Weighted cluster bounds for the Hubbard model on a chain with triangles and four sites per cell at n = 1

Spin-½ electrons move on an infinite one-dimensional lattice with sites A, B, C and D in each cell. Each cell's bonds, with the far end's cell offset in brackets, are of four types:
  α: A–C, A–C(1)
  β: B–C
  γ: B–D
  δ: C–C(1)
Coordination numbers are 2 for A and B, 5 for C, and 1 for D.

  H = −Σ_bonds t T_ij + Σ_sites U d_i,

with T_ij = Σ_σ (c†_iσ c_jσ + h.c.), n_i = n_i↑ + n_i↓ and d_i = n_i↑ n_i↓. Here t = 1 and U = 2. There is n = 1 electron per site, and e is the ground-state energy per site. How well do clusters of 2 to 7 sites, and stars, bound e from below?

Bounds are rounded outwards (lower ones down, upper ones up), and levels are rounded down unless marked “about”. Unless stated otherwise, gaps and percentages come from the printed numbers.

Single bonds. Sharing each site's terms equally among its bonds writes H − μ Σ n_i, with μ = 1, as a sum of two-site operators h.
  α, 2 per cell (1 = A, 2 = C): h = −T_12 + d_1 + 0.4 d_2 − 0.5 n_1 − 0.2 n_2. With N = 0 to 4 electrons the lowest levels are 0, −0.35 − 0.05√409 ≥ −1.3612, −0.35 − 0.05√1649 ≥ −2.3804, −0.35 − 0.05√409 ≥ −1.3612 and 0.
  β, 1 per cell (1 = B, 2 = C): the same h as α.
  γ, 1 per cell (1 = B, 2 = D): h = −T_12 + d_1 + 2 d_2 − 0.5 n_1 − n_2. The levels are 0, −0.75 − 0.25√17 ≥ −1.7808, −0.75 − 0.25√73 ≥ −2.8861, −0.75 − 0.25√17 ≥ −1.7808 and 0.
  δ, 1 per cell (1 = C, 2 = C): h = −T_12 + 0.4(d_1 + d_2) − 0.2(n_1 + n_2). The levels are 0, −1.2, −0.2 − 0.2√101 ≥ −2.2100, −1.2 and 0.
A cell has ⟨Σ n_i⟩ = 4, so e ≥ [2 × (−2.3804) − 2.3804 − 2.8861 − 2.21 + 1 × 4]/4 ≥ −2.0594.

Stars. Give each site its own terms, with μ = 1, and half of each of its bonds. Its neighbours then enter through a single orbital 2, with hopping ½√(Σt²).
  A: Σt² = 2 × 1², so h = −√0.5 T_12 + 2 d_1 − n_1, with lowest level −2 at N = 2.
  B: Σt² = 2 × 1², so h = −√0.5 T_12 + 2 d_1 − n_1, with lowest level −2 at N = 2.
  C: Σt² = 5 × 1², so h = −√1.25 T_12 + 2 d_1 − n_1, with lowest level −0.5 − 0.5√21 ≥ −2.7913 at N = 2.
  D: Σt² = 1², so h = −0.5 T_12 + 2 d_1 − n_1, with lowest level −0.5 − 0.5√5 ≥ −1.6181 at N = 2.
So e ≥ [−2.0000 − 2.0000 − 2.7913 − 1.6181 + 1 × 4]/4 ≥ −1.1024.

Upper bounds come from trial states. Uncorrelated sites, filled at random so as to minimize just the on-site terms, have energy 0. A Hartree–Fock state with no appreciable local spins and about equal densities on equivalent sites gives e ≤ −0.8440. Matrix-product states of bond dimension 16, 40 and 100 give e ≤ −0.9180, −0.9219 and −0.9225. A gap is the distance from a lower bound to −0.9225, relative to the energy 0.9225 gained over the uncorrelated sites.

Anderson's clusters. Averaging a ground state over the lattice's symmetries keeps its energy and gives equivalent terms equal means. So if a cluster operator h has the same total coefficient, for each type of term, as one cell of H − μ Σ n_i, then 4e − 4μ = ⟨h⟩, which is at least the lowest level λ of h over all sectors of particle number and Sᶻ. Each bound has its own best μ, and a cluster's means refer to a mixture of the lowest states of h with the right density. Several clusters (I, II, …) may share h, and then their λ add. In equal sharing, each of them counts once for every symmetric copy that it has per cell. The table gives the lower bound on e when each total is shared equally, and when the shares are optimized. Sites are named by position, so B1 is site B of cell 1.
row | sites | shape | bonds | largest sector | equal weights | optimized | gap | seconds
(a) | A0 C0 C1; B0 C0 D0 | triangle; path | 2α 1δ; 1β 1γ | 9 | −1.2192 | −1.1585 | 26% | 0.1
(b) | A0 B0 C0 C1; A0 B0 C0 D0 | triangle, one dangling site; path | 2α 1β 1δ; 1α 1β 1γ | 36 | −1.2740 | −1.0862 | 18% | 0.3
(c) | A0 B0 C0 D0; B0 C0 D0 C1 | path; path | 1α 1β 1γ; 1β 1γ 1δ | 36 | −1.6399 | −1.6366 | 77% | 0.2
(d) | A0 B0 C0 D0 C1 | triangle, two dangling sites | 2α 1β 1γ 1δ | 100 | −1.0618 | −1.0276 | 11% | 0.2
(e) | A0 B0 C0 D0 B1 C1 | triangle, three dangling sites | 2α 2β 1γ 1δ | 400 | −1.1172 | −1.0259 | 11% | 0.7
(f) | A0 C0 A1 B1 C1 D1 | triangle, three dangling sites | 3α 1β 1γ 1δ | 400 | −1.0800 | −1.0044 | 8.9% | 0.5
(g) | A0 C0 A1 B1 C1 D1 C2 | two triangles, two dangling sites | 4α 1β 1γ 2δ | 1225 | −1.0118 | −0.9555 | 3.6% | 1
With equal weights (b), (c), (e) and (f) each lose to some smaller cluster. Optimized, (f) with 6 sites beats every equal-weight row.

Number the sites as listed, from 1. Row (a) has bonds α 12 13, δ 23 in I and β 12, γ 13 in II. Its optimized weights, at μ = 1.86, round to
  h on I = −2(T_12 + T_13)/2 − T_23 + 2 d_1 + 2.27(d_2 + d_3)/2 − 1.86 n_1 − 2.13(n_2 + n_3)/2.
  h on II = −T_12 − T_13 + 2 d_1 − 0.27 d_2 + 2 d_3 − 1.86 n_1 + 0.27 n_2 − 1.86 n_3.
With 0, 1, 2, … electrons the lowest levels are about 0.00, −3.38, −6.292, −6.292, −5.90, −4.83, −3.71 on I; 0.00, −3.02, −5.35, −5.782, −5.781, −4.69, −3.17 on II. The proved minima give e ≥ [−6.2921 − 5.7821 + 1.86 × 4]/4 ≥ −1.1586. A separate certificate, not shown, has less rounded coefficients, and its own minima over all particle numbers give −1.1585.

Row (e) has bonds α 13 16, β 23 56, γ 24, δ 36. Its optimized weights, at μ = 1.74, round to
  h = −1.17 T_13 − 0.83 T_16 − 0.96 T_23 − 0.04 T_56 − T_24 − T_36 + 2 d_1 + 2.01 d_2 − 0.01 d_5 + 1.4 d_3 + 0.6 d_6 + 2 d_4 − 1.74 n_1 − 1.75 n_2 + 0.01 n_5 − 0.93 n_3 − 0.81 n_6 − 1.74 n_4.
The levels are about 0.00, −3.51, −6.73, −9.11, −11.034, −11.061, −11.065, −11.067, −10.96, −10.47, −9.67, −7.99, −5.92. The proved minimum gives e ≥ [−11.0668 + 1.74 × 4]/4 = −1.0267. A separate certificate with less rounded coefficients gives −1.0259.

Row (f) has bonds α 12 15 35, β 45, γ 46, δ 25. Its optimized weights, at μ = 1.35, round to
  h = −0.59 T_12 − 1.02 T_15 − 0.39 T_35 − T_45 − T_46 − T_25 + 1.69 d_1 + 0.31 d_3 + 2 d_4 + 0.6 d_2 + 1.4 d_5 + 2 d_6 − 1.29 n_1 − 0.06 n_3 − 1.35 n_4 − 0.64 n_2 − 0.71 n_5 − 1.35 n_6.
The levels are about 0.00, −3.06, −5.83, −7.76, −9.26, −9.420, −9.418, −9.30, −8.80, −8.13, −7.17, −5.18, −2.80. The proved minimum gives e ≥ [−9.4204 + 1.35 × 4]/4 = −1.0051. A separate certificate with less rounded coefficients gives −1.0044.

Row (g) has bonds α 12 15 35 37, β 45, γ 46, δ 25 57. In its certificate, at μ = 1.63, h is the sum over rows of the coefficient times the average of the operators.
operators | equal share | mean at equal shares (uncertified) | optimized coefficient, rounded
T_ij on α bonds, total −2:
  T_12, T_37 | 1/2 | 1.64 | −0.58
  T_15, T_35 | 1/2 | 0.66 | −1.42
d_i on C, total 2:
  d_2, d_7 | 2/3 | 0.11 | 0.32
  d_5 | 1/3 | 0.17 | 1.68
n_i on C, total −1.63:
  n_2, n_7 | 2/3 | 0.81 | −0.54
  n_5 | 1/3 | 0.90 | −1.09
The terms that leave no choice add −T_45 − T_46 − (T_25 + T_57)/2 + 2(d_1 + d_3)/2 + 2 d_4 + 2 d_6 − 1.63(n_1 + n_3)/2 − 1.63 n_4 − 1.63 n_6.
The levels are about 0.00, −3.09, −5.76, −7.49, −8.96, −9.76, −10.343, −10.342, −10.334, −10.19, −9.96, −9.55, −8.85, −7.15, −5.04. The proved minimum gives e ≥ [−10.3426 + 1.63 × 4]/4 ≥ −0.9557. A separate certificate with less rounded coefficients gives −0.9555. Equal weights let ⟨T_12⟩ exceed ⟨T_15⟩ by 0.98, and the optimum brings both to about 1.02.

Reweighting (g) gains 0.0563, or 63% of its gap at equal weights. By the unrounded bounds of separate runs, reweighting only T_ij gives 80% of that gain, only d_i gives 7% and only n_i gives 2%. Reweighting all but T_ij gives 9%, all but d_i gives 82% and all but n_i gives 81%.

The gap 0.0330 of (g) splits among the terms of H by the difference of their uncertified means:
term | coefficient per site | mean in the bound | in the best trial state | part of the gap
T_ij on α bonds | −0.5 | 1.01712 | 1.04000 | −0.0114
T_ij on β bonds | −0.25 | 0.77241 | 0.66599 | 0.0266
T_ij on γ bonds | −0.25 | 1.65926 | 1.69125 | −0.0080
T_ij on δ bonds | −0.25 | 0.73779 | 0.65153 | 0.0216
d_i on A | 0.5 | 0.19271 | 0.22008 | 0.0137
d_i on B | 0.5 | 0.16974 | 0.16117 | −0.0043
d_i on C | 0.5 | 0.17775 | 0.17781 | 0.00003
d_i on D | 0.5 | 0.15079 | 0.14023 | −0.0053
These approximate parts add up to 0.0329.

Result: −0.9555 ≤ e ≤ −0.9225, a gap of 3.6%. The lower bound comes from the separate certificate for row (g). The best mean-field energy found, −0.8440, is too high by 0.0785 to 0.1115.